Laser alignment of 3-oxetanone at 300 GW/cm²

Treat 3-oxetanone (SMILES O=C1COC1) as a rigid rotor with polarizabilities 6.81, 6.92 and 4.98 Å³ along its principal axes of inertia a, b and c (B3LYP/def2-SVPD), in a linearly polarized, nonresonant laser. With no angular momentum about the polarization, a state is a function of the polarization's direction n = (x, y, z) in that frame. In GHz, with L = −i n×∇ on the unit sphere, rounded rotational constants, a coupling of 0.3163 per Å³·GW/cm² and an isotropic shift dropped,

H = 12.2 L_x² + 4.95 L_y² + 3.69 L_z² − 174x² − 184y².

Ignoring nuclear spin, bound the ground level E, the distance δ to the lowest level that is odd under n → −n, and the alignment ⟨y²⟩. All claims are about this model, not about experiment.

Bounds, including derived ones, are rounded outwards (lower ones down, upper ones up). Percentages come from the printed numbers.

Write X = x², Y = y² and Z = z², so that X + Y + Z = 1. Since ‖(iL_x − w·yz)ψ‖² ≥ 0, L_x² ≥ w(Z − Y) − w²YZ for any real w, and cyclically for the other axes. The choices w = (−3.17, 4.52, −0.54) give

12.2 L_x² ≥ −38.674(Z − Y) − 122.59658YZ,
4.95 L_y² ≥ 22.374(X − Z) − 101.13048ZX,
3.69 L_z² ≥ −1.9926(Y − X) − 1.076004XY,

so H ≥ U ≈ −149.633X − 147.319Y − 61.048Z − 122.597YZ − 101.13ZX − 1.076XY. A quadratic on a triangle is lowest at a corner, or at a stationary point of an edge or of the inside. The corners give −149.633, −147.319 and −61.048, and the stationary points −150.009 at (0, 0.852, 0.148), −150.022 at (0.938, 0, 0.062) and −150.026 at (0.643, 0.268, 0.089). Hence E ≥ −150.03, where the potential alone gives −184.

The table shows what each square is worth, with the other w's optimized again. If the w's add to zero, U is the local energy of the exponential of a quadratic form, as in Barta's method. Slack is the distance to the best upper bound below, −147.4256609, relative to the zero-point energy 36.6.

choice | bound | slack
all three free | −150.03 | 7.1%
sum zero: (−3.22, 4.07, −0.85) | −150.72 | 9.0%
without 12.2 L_x² | −173.5 | 71%
without 4.95 L_y² | −164.0 | 45%
without 3.69 L_z² | −151.17 | 10%

From above, |y|² has ⟨y²⟩ = 5/7 and energy 15.89·4/3 − 184·5/7 − 174/7, so E ≤ −135.09, too high by 34% of the zero-point energy. To converge, keep the spherical harmonics of one parity up to degree J (Ritz's upper bound), and among the rest replace the potential by −184. That lowers H and leaves only degree J + 2 coupled, while higher degrees lie above 3.69(J + 4)(J + 5) − 184.

J (even, odd) | E | odd level | δ | time
0, 1 | [−182, −119] | [−162, −132] | [−43, 50] | 10 ms
2, 3 | [−150.1, −145.2] | [−145.2, −143.9] | [0.0, 6.2] | 10 ms
4, 5 | [−147.46, −147.35] | [−144.635, −144.614] | [2.71, 2.85] | 10 ms
6, 7 | [−147.4260, −147.4246] | [−144.62954, −144.62936] | [2.7950, 2.7967] | 20 ms
8, 9 | [−147.4256677, −147.4256609] | [−144.62950344, −144.62950276] | [2.79615, 2.79617] | 30 ms

This passes the three squares at J = 4. Without the laser δ would be 8.64, so it is now 0.32 of that. E is concave in the coefficient 184 of −y², with slope −⟨y²⟩. It is at least −146.764 at 182 and −148.124 at 186, and at most −147.425 midway. So (−146.764 + 147.425)/2 ≤ ⟨y²⟩ ≤ (−147.425 + 148.124)/2, and the b axis of 3-oxetanone has 0.330 ≤ ⟨y²⟩ ≤ 0.350. The last Ritz state has means (0.556, 0.34, 0.105) for (X, Y, Z), uncertified.

Gaps and ratios use the printed bounds unless stated. Intermediate decimals and uncertified values are each rounded from full precision.